Local energies for the transverse-field Ising model on a triangle with a tail

The bonds ⟨ij⟩ are 1–2, 1–3, 2–3, 3–4. With Pauli matrices, H = Σ J ZᵢZⱼ − Σ h Xᵢ. Enclose the lowest eigenvalue E₀ for
  (a) J = −1; h = 1
  (b) J = −3 on 1–2, 3–4 and −2 elsewhere; h = 1 on site 3, 3 on site 4 and 4 elsewhere
  (c) J = −2; h = 3

Bounds are rounded outwards (lower ones down, upper ones up). Percentages come from the rounded numbers as printed.

(a) No off-diagonal element is positive, so by Perron–Frobenius some ground state is nonnegative and has every symmetry. Up to the site permutation (1 2), and flipping all spins, the amplitudes (with their weights) are ψ₁ on ↑↑↑↑ (2), ψ₂ on ↓↑↑↑ (4), ψ₃ on ↑↑↓↑ (2), ψ₄ on ↑↑↑↓ (2), ψ₅ on ↓↓↑↑ (2), ψ₆ on ↓↑↓↑ (4). The weight w counts the configurations that share an amplitude. H is symmetric for the squared norm Σ wψ², and ⟨H⟩ = Σ wψ(Hψ)/Σ wψ². On the amplitudes, H acts as
  (Hψ)₁ = −4ψ₁ − 2ψ₂ − ψ₃ − ψ₄
  (Hψ)₂ = −ψ₁ − ψ₅ − 2ψ₆
  (Hψ)₃ = −ψ₁ + 2ψ₃ − ψ₅ − 2ψ₆
  (Hψ)₄ = −ψ₁ − 2ψ₄ − ψ₅ − 2ψ₆
  (Hψ)₅ = −2ψ₂ − ψ₃ − ψ₄
  (Hψ)₆ = −2ψ₂ − ψ₃ − ψ₄ + 2ψ₆
The row sums are −8, −4, −2, −6, −4, −2, so E₀ ≥ −8 (Gershgorin).

For any positive ψ, the lowest level is a weighted average of the entry-by-entry ratios Hψ/ψ, as the overlap of ψ with that nonnegative ground state shows. So the least ratio is a lower bound (Barta), while ⟨H⟩ is an upper bound. ψ = (5, 2, 2, 3, 2, 2) gives Hψ = (−29, −11, −7, −17, −9, −5), with ratios of about −5.8, −5.5, −3.5, −5.67, −4.5, −2.5. The least gives E₀ ≥ −29/5 = −5.8, and ⟨H⟩ = (−290 − 88 − 28 − 102 − 36 − 40)/(50 + 16 + 8 + 18 + 8 + 16) = −146/29 ≤ −5.0344.

ψ = (16, 5, 4, 8, 5, 3) gives Hψ = (−86, −27, −19, −43, −22, −16), with ratios of about −5.375, −5.4, −4.75, −5.375, −4.4, −5.33. The least gives E₀ ≥ −27/5 = −5.4, and ⟨H⟩ = (−2752 − 540 − 152 − 688 − 220 − 192)/(512 + 100 + 32 + 128 + 50 + 36) = −2272/429 ≤ −5.2960.

ψ = (72, 22, 16, 35, 18, 13) gives Hψ = (−383, −116, −84, −186, −95, −69), with ratios of about −5.32, −5.27, −5.25, −5.31, −5.28, −5.31. The least gives E₀ ≥ −383/72 ≥ −5.3195, and ⟨H⟩ = (−55152 − 10208 − 2688 − 13020 − 3420 − 3588)/(10368 + 1936 + 512 + 2450 + 648 + 676) ≤ −5.3089.

Hence −5.3195 ≤ E₀ ≤ −5.3089, a gap of 0.81% of the trial energy's depth below the best unsymmetrized configuration (at −4). Numerically (uncertified) E₀ ≈ −5.3091, so the lower bound has 98% of the slack.

(b) Now
  (Hψ)₁ = −10ψ₁ − 8ψ₂ − ψ₃ − 3ψ₄
  (Hψ)₂ = −4ψ₁ − 4ψ₅ − 4ψ₆
  (Hψ)₃ = −ψ₁ + 4ψ₃ − 3ψ₅ − 8ψ₆
  (Hψ)₄ = −3ψ₁ − 4ψ₄ − ψ₅ − 8ψ₆
  (Hψ)₅ = −8ψ₂ − 3ψ₃ − ψ₄ − 2ψ₅
  (Hψ)₆ = −4ψ₂ − 4ψ₃ − 4ψ₄ + 6ψ₆
The row sums are −22, −12, −8, −16, −14, −6, so E₀ ≥ −22.

ψ = (4, 2, 1, 2, 2, 1) gives Hψ = (−63, −28, −14, −30, −25, −14), with ratios −15.75, −14, −14, −15, −12.5, −14. The least gives E₀ ≥ −63/4 = −15.75, and ⟨H⟩ = (−504 − 224 − 28 − 120 − 100 − 56)/(32 + 16 + 2 + 8 + 8 + 4) = −516/35 ≤ −14.7428.

ψ = (19, 8, 4, 9, 7, 4) gives Hψ = (−285, −120, −56, −132, −99, −60), with ratios of about −15, −15, −14, −14.67, −14.14, −15. The least gives E₀ ≥ −15, and ⟨H⟩ = (−10830 − 3840 − 448 − 2376 − 1386 − 960)/(722 + 256 + 32 + 162 + 98 + 64) = −9920/667 ≤ −14.8725.

ψ = (72, 30, 15, 33, 25, 15) gives Hψ = (−1074, −448, −207, −493, −368, −222), with ratios of about −14.92, −14.93, −13.8, −14.94, −14.72, −14.8. The least gives E₀ ≥ −493/33 ≥ −14.9394, and ⟨H⟩ = (−154656 − 53760 − 6210 − 32538 − 18400 − 13320)/(10368 + 3600 + 450 + 2178 + 1250 + 900) ≤ −14.8769.

Hence −14.9394 ≤ E₀ ≤ −14.8769, a gap of 1.3% of the trial energy's depth below the best unsymmetrized configuration (at −10). Numerically E₀ ≈ −14.8792, so the lower bound has 96% of the slack.

(c) Now
  (Hψ)₁ = −8ψ₁ − 6ψ₂ − 3ψ₃ − 3ψ₄
  (Hψ)₂ = −3ψ₁ − 3ψ₅ − 6ψ₆
  (Hψ)₃ = −3ψ₁ + 4ψ₃ − 3ψ₅ − 6ψ₆
  (Hψ)₄ = −3ψ₁ − 4ψ₄ − 3ψ₅ − 6ψ₆
  (Hψ)₅ = −6ψ₂ − 3ψ₃ − 3ψ₄
  (Hψ)₆ = −6ψ₂ − 3ψ₃ − 3ψ₄ + 4ψ₆
The row sums are −20, −12, −8, −16, −12, −8, so E₀ ≥ −20.

ψ = (4, 2, 2, 3, 2, 2) gives Hψ = (−59, −30, −22, −42, −27, −19), with ratios −14.75, −15, −11, −14, −13.5, −9.5. The least gives E₀ ≥ −15, and ⟨H⟩ = (−472 − 240 − 88 − 252 − 108 − 152)/(32 + 16 + 8 + 18 + 8 + 16) = −656/49 ≤ −13.3877.

ψ = (14, 7, 5, 9, 6, 5) gives Hψ = (−196, −90, −70, −126, −84, −64), with ratios of about −14, −12.86, −14, −14, −14, −12.8. The least gives E₀ ≥ −14, and ⟨H⟩ = (−5488 − 2520 − 700 − 2268 − 1008 − 1280)/(392 + 196 + 50 + 162 + 72 + 100) = −3316/243 ≤ −13.6460.

ψ = (31, 14, 11, 20, 13, 10) gives Hψ = (−425, −192, −148, −272, −177, −137), with ratios of about −13.71, −13.71, −13.45, −13.6, −13.62, −13.7. The least gives E₀ ≥ −96/7 ≥ −13.7143, and ⟨H⟩ = (−26350 − 10752 − 3256 − 10880 − 4602 − 5480)/(1922 + 784 + 242 + 800 + 338 + 400) ≤ −13.6691.

Hence −13.7143 ≤ E₀ ≤ −13.6691, a gap of 0.80% of the trial energy's depth below the best unsymmetrized configuration (at −8). Numerically E₀ ≈ −13.6695, so the lower bound has over 99% of the slack.